Partition function of an Ising antiferromagnet on a 2×5 square grid

Spins σ = ±1 on sites a to j have H = −ΣJσσ′ over 13 bonds.
J = −1: ab, af, bc, bg, cd, ch, de, di, ej, fg, gh, hi, ij
Bound ln Z at kT = 2.

Bounds are rounded outwards (lower ones down, upper ones up), and the gaps between them come from the printed numbers.

As a trial state, keep only the tree af, bc, bg, ch, de, di, ej, fg, hi. Correlations multiply along it, with t = tanh(1/2) = 0.4621, so the other bonds' J⟨σσ⟩ are: ab via fg, t³; cd via hi, t³; gh via bc, t³; ij via de, t³. Gibbs–Bogoliubov adds (4t³)/T to 10 ln 2 + 9 ln cosh(1/2), so ln Z ≥ 8.209. Retuning the tree's correlations gives 8.365, with ch moving most, to −0.75.

If a random tree contains each bond with probability ρ, then H is the mean of tree models with couplings J/ρ, and convexity bounds ln Z from above. With the two trees
ab, bc, cd, de, di, ej, fg, gh, hi
ab, af, bc, bg, cd, ch, di, ej, ij
equally likely, ln Z ≤ 10 ln 2 + 5 ln cosh(1/2) + 4 ln cosh(1) ≤ 9.268. Over all 209 spanning trees, ρ is the effective resistance: 11/19 on ch; 123/209 on bg, di; 149/209 on bc, cd, gh, hi; 153/209 on ab, af, de, ej, fg, ij. That gives 9.111.

Any n sites can hold Σρ ≤ n − 1, and within that limit the best ρ evens out |J|/ρ. The densest part is the whole graph, with Σ|J| = 13 for nine tree bonds. So ln Z ≤ 10 ln 2 + 9 ln cosh(13/18) ≤ 9.100, whatever the signs.

Splitting Z by the relative signs of some spins merges them into one, which feels the sum of their fields. Each line bounds one branch's ln Z with its own best ρ, after any constant ΣJσσ′/T among the merged spins.
b = h: field −a − 2c − 2g − i; 9 ln 2 + 2 ln cosh(1) + 6 ln cosh(3/4) ≤ 8.656
b = −h: field −a + i; 9 ln 2 + 3 ln cosh(2/3) + 5 ln cosh(1/2) ≤ 7.462
b = h = d: field −a − 3c − e − 2g − 2i; 8 ln 2 + ln cosh(3/2) + 2 ln cosh(1) + 4 ln cosh(3/4) ≤ 8.302
b = h = −d: field −a − c + e − 2g; 8 ln 2 + ln cosh(1) + 2 ln cosh(3/4) + 4 ln cosh(1/2) ≤ 6.976
b = −h = d: field −a − c − e; 8 ln 2 + 7 ln cosh(1/2) ≤ 6.386
b = −h = −d: field −a + c + e + 2i; 8 ln 2 + ln cosh(1) + 2 ln cosh(3/4) + 4 ln cosh(1/2) ≤ 6.976
b = h = d = f: field −2a − 3c − e − 3g − 2i; 7 ln 2 + 2 ln cosh(3/2) + 2 ln cosh(1) + 2 ln cosh(3/4) ≤ 7.9471
b = h = d = −f: field −3c − e − g − 2i; 7 ln 2 + ln cosh(3/2) + ln cosh(1) + 2 ln cosh(3/4) + ln cosh(1/2) ≤ 6.7779
b = h = −d = f: field −2a − c + e − 3g; 7 ln 2 + ln cosh(3/2) + ln cosh(1) + 4 ln cosh(1/2) ≤ 6.6218
b = h = −d = −f: field −c + e − g; 7 ln 2 + 5 ln cosh(1/2) ≤ 5.4527
b = −h = d = f: field −2a − c − e − g; 7 ln 2 + ln cosh(1) + 5 ln cosh(1/2) ≤ 5.8864
b = −h = d = −f: field −c − e + g; 7 ln 2 + 5 ln cosh(1/2) ≤ 5.4527
b = −h = −d = f: field −2a + c + e − g + 2i; 7 ln 2 + 2 ln cosh(1) + 2 ln cosh(3/4) + 2 ln cosh(1/2) ≤ 6.4764
b = −h = −d = −f: field c + e + g + 2i; 7 ln 2 + ln cosh(1) + 2 ln cosh(3/4) + 2 ln cosh(1/2) ≤ 6.0426
The table sums Z over these branches and those of further splits, giving each its own retuned tree for the lower bound. The spins are picked greedily for the upper bound, in an untimed search. Gaps are relative to ln Z − 10 ln 2, which by enumeration is 1.764.
spins merged | ln Z ≥ | ln Z ≤ | gap | time
bh | 8.509 | 8.921 | 23% | 0.07 s
bhd | 8.589 | 8.820 | 13% | 0.1 s
bhdf | 8.641 | 8.757 | 6.6% | 0.1 s
bhdfj | 8.694 | 8.695 | 0.057% | 0.04 s

Of four rings of 4 bonds, none is frustrated. Enumeration gives the levels −13 (×2), −9 (×16), −7 (×32), −5 (×68), … and ln Z = 8.695. Bethe's choice ρ = 1 gives 8.493, which the bounds already show to be too low. At other temperatures, without branching, ln Z is bounded as follows.
T | tree ≥ | exact | reweighted ≤
8 | 7.00 | 7.03 | 7.08
4 | 7.22 | 7.35 | 7.51
1 | 13.81 | 13.88 | 14.19
1/2 | 26.69 | 26.70 | 26.73